The mixture A₂BC in a three-dimensional trap, with Gaussian forces

Two bosons A of mass 1, one particle B of mass 4 and one particle C of mass 1 move in ℝ³, each with p²/2m + ½mx² (ħ = ω = 1). A pair at distance r has V = exp(−r²/2.25) for AA, V = −1.5 exp(−r²/2.25) for AB, V = −2 exp(−r²/2.25) for AC and V = −exp(−r²/2.25) for BC. E is the ground-state energy.

Bounds, including those on the pairs' levels, are rounded outwards (lower ones down, upper ones up). The gap and percentages come from the printed numbers.

The total mass is 2 + 4 + 1 = 7. Post's identity makes H − 3/2 a sum of pair terms ½wp² + ½kr² + V, with k = mm′/7 and w = (m + m′)²/(7mm′). Bazley's projection certifies their levels.
pair | number | k | w | √(wk) | first order | level ≥
AA | 1 | 1/7 | 4/7 | 0.2857 | 0.4286 + 0.3852 | 0.7171
AB | 2 | 4/7 | 25/28 | 0.71429 | 1.0714 − 0.7731 | 0.2210
AC | 2 | 1/7 | 4/7 | 0.2857 | 0.4286 − 0.7704 | −0.6528
BC | 1 | 4/7 | 25/28 | 0.71429 | 1.0714 − 0.5154 | 0.5201
So E ≥ 1.5 + 0.7171 + 2 × 0.2210 − 2 × 0.6528 + 0.5201 = 1.8736.

The internal kinetic energy of A₂ can be reshared, since any normalized mix of pᵢ − P/N, pⱼ − P′/N′ and two species' relative momentum is conjugate to r, with P and P′ their total momenta. A share s from N bosons of total mass M gives like pairs w = 4s/M, and n unlike pairs √w = Σ√(s(N − 1)²/Mn) + √((M + M′)²/7MM′n). A gives 0.047 (was 2/7) to AA, 0.547 (was 4/7) to AB and 0.406 (was 1/7) to AC (0.37 s to optimize).
pair | w, rounded down | √(wk) | first order | level ≥
AA | 0.047 × 2 ≥ 0.094000 | 0.11588 | 0.1738 + 0.6301 | 0.5609
AB | [√(0.547 × 1/4) + √(9/28)]² ≥ 0.87748 | 0.7081 | 1.0622 − 0.7767 | 0.2078
AC | [√(0.406 × 1/4) + √(9/28)]² ≥ 0.78417 | 0.3347 | 0.5021 − 0.6858 | −0.4666
BC | 25/28 ≥ 0.89285 | 0.71428 | 1.0714 − 0.5154 | 0.5201
Now E ≥ 1.5 + 0.5609 + 2 × 0.2078 − 2 × 0.4666 + 0.5201 = 2.0634.

From above take exp(−½Σar²), with a = 0.075 for AA, 0.81 for AB, 0.35 for AC and 0.76 for BC. A pair has ⟨r²⟩ = (3/2)R and ⟨exp(−r²/2.25)⟩ = (1 + R/2.25)^(−3/2), where R is its resistance in a network of conductances a. Modes within A have stiffness 2 × 0.075 + 1 × 0.81 + 1 × 0.35 = 1.31. Energies are rounded up.
pair | R | (3/4)a(1/m + 1/m′) | (3/4)kR | ⟨V⟩ | all such pairs
AA | 2/1.31 ≈ 1.5267 | 0.1125 | 0.1636 | 0.4599 | 0.7360
AB | (1/2)/1.31 + 1/1.9844 ≈ 0.8856 | 0.7594 | 0.3796 | −0.9117 | 0.4546
AC | (1/2)/1.31 + 1/1.21731 ≈ 1.20316 | 0.5250 | 0.1290 | −1.0519 | −0.7958
BC | 1/1.2488 ≈ 0.8008 | 0.7125 | 0.3432 | −0.6333 | 0.4224
With the centre of mass, E ≤ 2.3172.

So 2.0634 ≤ E ≤ 2.3172. The gap 0.2538 is 5.1% of the trial state's Σ|⟨V⟩| = 5.02, and resharing closed 43% of Post's. Gaussians of the unrounded widths overshoot the reshared levels by totals of 0.1088 for AA, 0.0064 for AB, 0.0650 for AC and 0.0261 for BC, leaving 0.0475 for the trial state's extra kinetic energy and rounding. Attraction wins, as E is below the free 6. Without the trap this state has internal energy −0.706 or less, so some of the atoms bind by themselves.

Changing only AB gives:
V for AB | A's share to AB | Post | reshared | upper
1.5 exp(−r²/2.25) | 0.22 | 4.931 | 5.229 | 5.576
−0.75 exp(−r²/2.25) | 0.472 | 2.760 | 2.960 | 3.206
−3 exp(−r²/2.25) | 0.656 | −0.064 | 0.136 | 0.421